Building the Kantorovich potential of four electrons on 13 sites of a square lattice

A finite lattice model has four electrons, at most one per site. The sites are A (1,0), B (2,0), C (3,0), D (0,1), E (1,1), F (2,1), G (3,1), H (4,1), J (0,2), K (1,2), L (2,2), M (1,3), P (3,3):

    A B C
  D E F G H
  J K L
    M   P

The screened pair energy 100 exp(−r/3)/r is rounded to w = 72, 44, 26, 21, 14, 12, 11, 8, 7, 6 at squared distances r² = 1, 2, 4, 5, 8, 9, 10, 13, 16, 17. The mean occupations are ρ = A 0.5, B 0.4, C 0.3, D 0.4, E 0.3, F 0.1, G 0.1, H 0.3, J 0.1, K 0.2, L 0.3, M 0.5, P 0.5. A plan is a mixture of configurations (lists of occupied sites) with these means, and V is the least mean repulsion of any plan. No quantum state with these occupations has less.

The pair energies are
   B  C  D  E  F  G  H  J  K  L  M  P
A 72 26 44 72 44 21 11 21 26 21 12  8
B    72 21 44 72 44 21 14 21 26 11 11
C       11 21 44 72 44  8 14 21  8 12
D          72 26 12  7 72 44 21 21  8
E             72 26 12 44 72 44 26 14
F                72 26 21 44 72 21 21
G                   72 11 21 44 14 26
H                       6 11 21  8 21
J                         72 26 44 11
K                            72 72 21
L                               44 44
M                                  26

Given any potential u on the sites, call a configuration's repulsion minus its sum of u its net energy. If c is the lowest of the 715 net energies, averaging gives V ≥ c + Σ u_i ρ_i. Start from the Hartree potential Σ_{j≠i} w_ij ρ_j, rounded: u = A 109, B 122, C 97, D 98, E 154, F 165, G 130, H 67, J 115, K 150, L 128, M 80, P 62. The lowest are AGJL, BEGJ, with c = 144 − 109 − 130 − 115 − 128 = −338, so V ≥ −338 + 418.3 = 80.3.

If every lowest configuration has at most k electrons in a set S, but ρ(S) > k, raising u on S by δ gains δ(ρ(S) − k), until a fuller configuration ties. Each step scans many sets for an S with a large gain. It lists the configurations that are lowest, then one that ties with them soonest and its present net energy.
1. S = ABCDEHMP has ρ = 3.2 but gets at most 2 from AGJL, BEGJ. BEGM has 3 there, at 165 − 122 − 154 − 130 − 80 = −321, so δ = 17. Now u = (126, 139, 114, 115, 171, 165, 130, 84, 115, 150, 128, 97, 79), c = −372, V ≥ 100.7.
2. S = ADLMP has ρ = 2.2 but gets at most 1 from BEGJ, BEGM. ACKP has 2 there, at 107 − 126 − 114 − 150 − 79 = −362, so δ = 10. Now u = (136, 139, 114, 125, 171, 165, 130, 84, 115, 150, 138, 107, 89), c = −382, V ≥ 112.7.
3. S = ADELMP has ρ = 2.5 but gets 2 from ACKP, AGKP, BEGM. ADGM has 3 there, at 124 − 136 − 125 − 130 − 107 = −374, so δ = 8. Now u = (144, 139, 114, 133, 179, 165, 130, 84, 115, 150, 146, 115, 97), c = −398, V ≥ 116.7.
4. S = DHLP has ρ = 1.5 but gets at most 1 from ACKP, ADGM, AGKP, BEGM, BEMP, CEMP. ACDL has 2 there, at 144 − 144 − 114 − 133 − 146 = −393, so δ = 5. Now u = (144, 139, 114, 138, 179, 165, 130, 89, 115, 150, 151, 115, 102), c = −403, V ≥ 119.2.
5. S = FHJKLM has ρ = 1.5 but gets 1 from ACDL, ACKP, ADGM, AGKP, BDKP, BEMP, CEMP. ACJL has 2 there, at 123 − 144 − 114 − 115 − 151 = −401, so δ = 2. Now u = (144, 139, 114, 138, 179, 167, 130, 91, 117, 152, 153, 117, 102), c = −405, V ≥ 120.2.
6. S = AHLMP has ρ = 2.1 but gets at most 2 from ACDL, ACJL, ACKP, ADGM, AGKP, BDKP, BEMP, CDFM, CEMP. ADHL has 3 there, at 125 − 144 − 138 − 91 − 153 = −401, so δ = 4. Now u = (148, 139, 114, 138, 179, 167, 130, 95, 117, 152, 157, 121, 106), c = −413, V ≥ 120.6.
7. S = BCFGH has ρ = 1.2 but gets 1 from ACDL, ACJL, ACKP, ADGM, ADHL, AGKP, BEMP, CEMP. BDHL has 2 there, at 117 − 139 − 138 − 95 − 157 = −412, so δ = 1. Now u = (148, 140, 115, 138, 179, 168, 131, 96, 117, 152, 157, 121, 106), c = −414, V ≥ 120.8.

The lowest configurations can now be mixed into ρ, and such a plan attains the bound:
probability | configuration | repulsion | sum of u
0.3 | BEMP | 44 + 11 + 11 + 26 + 14 + 26 = 132 | 546
0.2 | ACKP | 26 + 26 + 8 + 14 + 12 + 21 = 107 | 521
0.1 | ACJL | 26 + 21 + 21 + 8 + 21 + 26 = 123 | 537
0.1 | ADGM | 44 + 21 + 12 + 12 + 21 + 14 = 124 | 538
0.1 | ADHL | 44 + 11 + 21 + 7 + 21 + 21 = 125 | 539
0.1 | BDHL | 21 + 21 + 26 + 7 + 21 + 21 = 117 | 531
0.1 | DFHM | 26 + 7 + 21 + 26 + 21 + 8 = 109 | 523
Hence V = 0.3·132 + 0.2·107 + 0.1·123 + 0.1·124 + 0.1·125 + 0.1·117 + 0.1·109 = 120.8, which is 88.19 below the mean field, Σ_{i<j} w_ij ρ_i ρ_j = 208.99. Relative to that 88.19, the gap was 46% initially, 9.2% after step 2, 1.8% after step 4 and 0.23% after step 6.

A state with this density exceeds V by its mean net energy above c. The next configurations are AFJP (1 above), AHJL (2 above), BDLM (2 above), ADGL (3 above), AFHM (3 above) and AFMP (3 above), which ties with one other. So any state with this density, quantum or classical, whose repulsion is at most 120.9 has at least 90% of its probability on the eleven lowest ones.